A triangle in the magnetic field B = 2.5

The vertices are (0, 0), (5, 4) and (2, 5). Bound the lowest eigenvalue λ₁ of the continuum (−i∇ − A)², with curl A = B and hard walls.

Bounds, including that on |A|, are rounded outwards (lower ones down, upper ones up). Percentages come from the printed bounds.

The flux is 2.5×8.5/2π = 3.38 quanta. Take A = B(0.3x − 0.5y + 1.1, 0.5x − 0.3y − 0.3).

corner | A/B | squared
(0, 0) | (1.1, −0.3) | 1.3
(5, 4) | (0.6, 1) | 1.36
(2, 5) | (−0.8, −0.8) | 1.28

So |A| ≤ 1.17B, and by the triangle inequality no √λₙ moves faster than 1.17 per unit of B. If the bound so carried for level n exceeds Ritz value n − 1, Lehmann–Goerisch restores tight lower bounds below n. Each step thus spends at least one level. At B = 0, where Lehmann–Goerisch starts the chain from Liu's bound on a higher level, 3.1657 ≤ λ₁ ≤ 3.1658. Each row carries one bound to the next field, checks it against the Ritz value below it, and encloses λ₁ there.

at the old B | new B | carried bound | Ritz | λ₁
λ₂₅ ≥ 48.05 | 0.02 | (√48.05 − 0.0234)² ≥ 47.72 | λ₂₄ ≤ 46.05 | 3.165 to 3.166
λ₂₄ ≥ 45.27 | 0.04 | (√45.27 − 0.0234)² ≥ 44.95 | λ₂₃ ≤ 43.66 | 3.165 to 3.166
λ₂₀ ≥ 40.39 | 0.12 | (√40.39 − 0.0936)² ≥ 39.20 | λ₁₉ ≤ 37.55 | 3.167 to 3.168
λ₁₉ ≥ 37.20 | 0.16 | (√37.20 − 0.0468)² ≥ 36.63 | λ₁₈ ≤ 35.34 | 3.168 to 3.169
λ₁₈ ≥ 35.04 | 0.2 | (√35.04 − 0.0468)² ≥ 34.48 | λ₁₇ ≤ 33.74 | 3.169 to 3.170
λ₁₆ ≥ 32.80 | 0.38 | (√32.80 − 0.2106)² ≥ 30.43 | λ₁₅ ≤ 29.97 | 3.180 to 3.181
λ₁₅ ≥ 29.77 | 0.46 | (√29.77 − 0.0936)² ≥ 28.75 | λ₁₄ ≤ 28.40 | 3.186 to 3.187
λ₁₄ ≥ 28.14 | 0.5 | (√28.14 − 0.0468)² ≥ 27.64 | λ₁₃ ≤ 27.36 | 3.190 to 3.191
λ₁₃ ≥ 27.16 | 0.6 | (√27.16 − 0.117)² ≥ 25.95 | λ₁₂ ≤ 25.68 | 3.201 to 3.202
λ₁₂ ≥ 25.46 | 0.8 | (√25.46 − 0.234)² ≥ 23.15 | λ₁₁ ≤ 23.04 | 3.229 to 3.230
λ₁₁ ≥ 22.82 | 0.88 | (√22.82 − 0.0936)² ≥ 21.93 | λ₁₀ ≤ 21.81 | 3.242 to 3.243
λ₁₀ ≥ 21.64 | 1.04 | (√21.64 − 0.1872)² ≥ 19.93 | λ₉ ≤ 19.66 | 3.272 to 3.273
λ₉ ≥ 19.61 | 1.24 | (√19.61 − 0.234)² ≥ 17.59 | λ₈ ≤ 17.44 | 3.317 to 3.318
λ₈ ≥ 17.40 | 1.3 | (√17.40 − 0.0702)² ≥ 16.81 | λ₇ ≤ 16.64 | 3.332 to 3.333
λ₇ ≥ 16.60 | 1.58 | (√16.60 − 0.3276)² ≥ 14.03 | λ₆ ≤ 13.96 | 3.411 to 3.412
λ₆ ≥ 13.92 | 1.78 | (√13.92 − 0.234)² ≥ 12.22 | λ₅ ≤ 12.08 | 3.476 to 3.477
λ₅ ≥ 12.06 | 1.98 | (√12.06 − 0.234)² ≥ 10.48 | λ₄ ≤ 10.32 | 3.548 to 3.549
λ₄ ≥ 10.30 | 2.28 | (√10.30 − 0.351)² ≥ 8.170 | λ₃ ≤ 8.033 | 3.670 to 3.671
λ₃ ≥ 8.030 | 2.5 | (√8.030 − 0.2574)² ≥ 6.637 | λ₂ ≤ 5.727 | 3.76989 to 3.76991

After 19 steps with 526 quintic functions (6.8 s), 3.76989 ≤ λ₁ ≤ 3.76991, a width of 0.0033% of the magnetic shift, which is about 3.76991 − 3.1657 = 0.60421. Also 5.726 ≤ λ₂ ≤ 5.727. The Landau bound λ₁ ≥ B reaches 66% of λ₁, and the diamagnetic bound, which is the field-free 3.1657, reaches 84%. Uncertified, the field-free state has the position covariance C ≈ [0.249, 0.098; 0.098, 0.258], so its shift B² det C/tr C ≈ 0.674 in the best linear gauge is 1.12 times the true one.